Temple's inequality by Wick ordering in two dimensions

(a) A particle in two dimensions has H = −∇² + V with V = 2x⁴ + 2y⁴ − x²y/4 + 4y² (ħ²/2m = 1). E₀ is its lowest energy. Enclose E₀ from the mean and variance of H in a Gaussian.
(b) As in (a), with V = 2x⁴ + 2y⁴ − x²y/4 + 4x² + 4y².

Bounds are rounded outwards (lower ones down, upper ones up), and energy variances are rounded up. Gaps and percentages come from the rounded numbers as printed.

(a) The ground state is unchanged by every reversal of coordinates that keeps V; let E₁ be the next such level. With V₀ = 9x²/4 + 25y²/4,
  V − V₀ = 2(x² − y/16 − 9/16)² + 2(y² − 11/16)² + (63/128)(y − 1/7)² − 1423/896
V₀'s first such excited state is the one that grows as y times its Gaussian, at 3/2 + 5/2 + 5 = 9, so E₁ ≥ 9 − 1423/896 > 37/5 = ρ. If E₁ ≥ ρ, then (H − E₀)(H − ρ) ≥ 0, so a state of mean energy η < ρ and variance σ² gives Temple's bounds η − σ²/(ρ − η) ≤ E₀ ≤ η.

If a Gaussian φ² gives x the variance α, the Wick powers :x²: = x² − α, :x³: = x³ − 3αx and :x⁴: = x⁴ − 6αx² + 3α² are orthogonal, with ⟨(:xⁿ:)²⟩ = n!αⁿ. Mixed powers are their products. In them, the constant term of Hφ/φ is η and the rest gives σ².

Take φ = e^(−x² − 3y²/2), with variances (1/4, 1/6). Then
  Hφ/φ = 2x⁴ + 2y⁴ − x²y/4 − 4x² − 5y² + 5
    = 2:x⁴: + 2:y⁴: − (1/4):x²y: − :x²: − 3:y²: − (1/16):y: + 89/24
  σ² = 2²(3/32) + 2²(1/54) + (1/4)²(1/48) + (1/8) + 3²(1/18) + (1/16)²(1/6) ≤ 1.08
with 46% of that from :y²:. So η = 89/24 and E₀ ≥ 89/24 − 1.08/(37/5 − 89/24) > 3.415.

Take φ = e^(−x² − 5y²/4), with variances (1/4, 1/5). Then
  Hφ/φ = 2x⁴ + 2y⁴ − x²y/4 − 4x² − 9y²/4 + 9/2
    = 2:x⁴: + 2:y⁴: − (1/4):x²y: − :x²: + (3/20):y²: − (1/16):y: + 733/200
  σ² = 2²(3/32) + 2²(24/625) + (1/4)²(1/40) + (1/8) + (3/20)²(2/25) + (1/16)²(1/5) ≤ 0.658
with 57% of that from :x⁴:. So η = 733/200 and E₀ ≥ 733/200 − 0.658/(37/5 − 733/200) > 3.488.

So 3.488 ≤ E₀ ≤ 3.665, a gap of 4.9% of the zero-point energy. Numerically (uncertified) E₀ ≈ 3.6194. On the same scale the lower bounds 3.415 and 3.488 miss it by 5.6% and 3.6%, and the upper bounds 3.709 and 3.665 by 2.5% and 1.3%.

(b) With V₀ = 4x² + 25y²/4,
  V − V₀ = 2(x² − y/16)² + 2(y² − 11/16)² + 63y²/128 − 121/128
V₀'s first such excited state is the one that grows as y times its Gaussian, at 2 + 5/2 + 5 = 19/2, so E₁ ≥ 19/2 − 121/128 > 17/2 = ρ.

Take φ = e^(−3x²/2 − 3y²/2), with variances (1/6, 1/6). Then
  Hφ/φ = 2x⁴ + 2y⁴ − x²y/4 − 5x² − 5y² + 6
    = 2:x⁴: + 2:y⁴: − (1/4):x²y: − 3:x²: − 3:y²: − (1/24):y: + 14/3
  σ² = 2²(1/54) + 2²(1/54) + (1/4)²(1/108) + 3²(1/18) + 3²(1/18) + (1/24)²(1/6) ≤ 1.15
with 43% of that from :x²:. So η = 14/3 and E₀ ≥ 14/3 − 1.15/(17/2 − 14/3) = 131/30 > 4.366.

Take φ = e^(−5x²/4 − 5y²/4), with variances (1/5, 1/5). Then
  Hφ/φ = 2x⁴ + 2y⁴ − x²y/4 − 9x²/4 − 9y²/4 + 5
    = 2:x⁴: + 2:y⁴: − (1/4):x²y: + (3/20):x²: + (3/20):y²: − (1/20):y: + 229/50
  σ² = 2²(24/625) + 2²(24/625) + (1/4)²(2/125) + (3/20)²(2/25) + (3/20)²(2/25) + (1/20)²(1/5) ≤ 0.313
with 49% of that from :x⁴:. So η = 229/50 and E₀ ≥ 229/50 − 0.313/(17/2 − 229/50) = 88203/19600 > 4.500.

So 4.500 ≤ E₀ ≤ 4.580, a gap of 1.8% of the zero-point energy. Numerically (uncertified) E₀ ≈ 4.5674. On the same scale the lower bounds 4.366 and 4.500 miss it by 4.4% and 1.5%, and the upper bounds 4.667 and 4.580 by 2.2% and 0.28%.